The saturation field of the spin-(1, ½, ½, ½) Heisenberg ladder with columnar dimerization

Each cell n ∈ ℤ has spins aₙ, bₙ, cₙ and dₙ of lengths 1, ½, ½ and ½ (ħ = 1), and

H = H₀ − h Sᶻ_total, with H₀ = Σₙ [aₙ·cₙ + bₙ·dₙ − 0.5 (cₙ·aₙ₊₁ + dₙ·bₙ₊₁) + 1.5 (aₙ·bₙ + cₙ·dₙ)].

Bracket h_sat, the least h at which the polarized state is a ground state.

Bounds are rounded outwards (lower ones down, upper ones up), but values after ≈ are rounded to the nearest.

The polarized state has ⟨H₀⟩ = 1/2 + 1/4 − 0.5 × 1/2 − 0.5 × 1/4 + 1.5 × 1/2 + 1.5 × 1/4 = 1.5 per cell. A magnon (one spin lowered by a step) of momentum k costs an eigenvalue of h + T, where the Hermitian matrix T has

T_aa = −1, T_bb = −1.75, T_cc = −1.25, T_dd = −1, T_ab = 0.75√2, T_ac = √2 (0.5 − 0.25 e^(−ik)), T_ad = 0, T_bc = 0, T_bd = 0.5 − 0.25 e^(−ik), T_cd = 0.75.

With u = cos k, det(h + T) = h⁴ − 5h³ + 0.75uh² + 6.5625h² − 1.9375uh − 0.875h + 0.125u² + 1.4375u − 1.5625. This is h(h³ − 5h² + 7.3125h − 2.8125) at k = 0 and (h − 1)(h³ − 4h² + 1.8125h + 2.875) at k = π. Over all k, the largest root in h occurs at k = π. Below it a magnon lowers the energy, so h_sat ≥ h₁ ≈ 3.125958.

For each spin let ν = s − Sᶻ and β = S⁺/√(2s). Then, summing the quadratic form over sites, H = const + β†(h + T)β + V, with

V = Σₙ [ν(aₙ)ν(cₙ) + ν(bₙ)ν(dₙ) − 0.5 [ν(cₙ)ν(aₙ₊₁) + ν(dₙ)ν(bₙ₊₁)] + 1.5 [ν(aₙ)ν(bₙ) + ν(cₙ)ν(dₙ)] + (h − 1) ν(aₙ)(ν(aₙ) − 1)/2].

Magnons attract through ν(cₙ)ν(aₙ₊₁) and ν(dₙ)ν(bₙ₊₁), so h₁ might not suffice.

From above, H is the sum of the translates of

K = a₁·c₁ + b₁·d₁ − (1/2) (c₁·a₂ + d₁·b₂) + (3/4) (a₁·b₁ + a₂·b₂) + (3/2) c₁·d₁ − h[(1/2) (aᶻ₁ + aᶻ₂ + bᶻ₁ + bᶻ₂) + cᶻ₁ + dᶻ₁],

whose polarized state lies below all its states with 1, 2, 3 and 4 magnons beyond h ≈ 3.657, 2.926, 2.554 and 2.050 respectively (no larger number needs more than the highest of these), so h_sat ≤ 3.657. Adding to K the best terms that cancel between translates gives 3.12596.

So 3.12595 ≤ h_sat ≤ 3.12596, which is within 0.00001 of h₁. The upper bound comes from K with the best terms added, by a separate certificate that is not printed.

With coupling g on aₙ·bₙ + cₙ·dₙ, the cluster a₁…d₂ confirms each h₁ as h_sat to 0.00001:

g | h₁ | reached at
0.375 | 1.7422 | k = π
0.75 | 2.1707 | k = π
2.25 | 4.1339 | k = π
3 | 5.1732 | k = π
4.5 | 7.3102 | k = π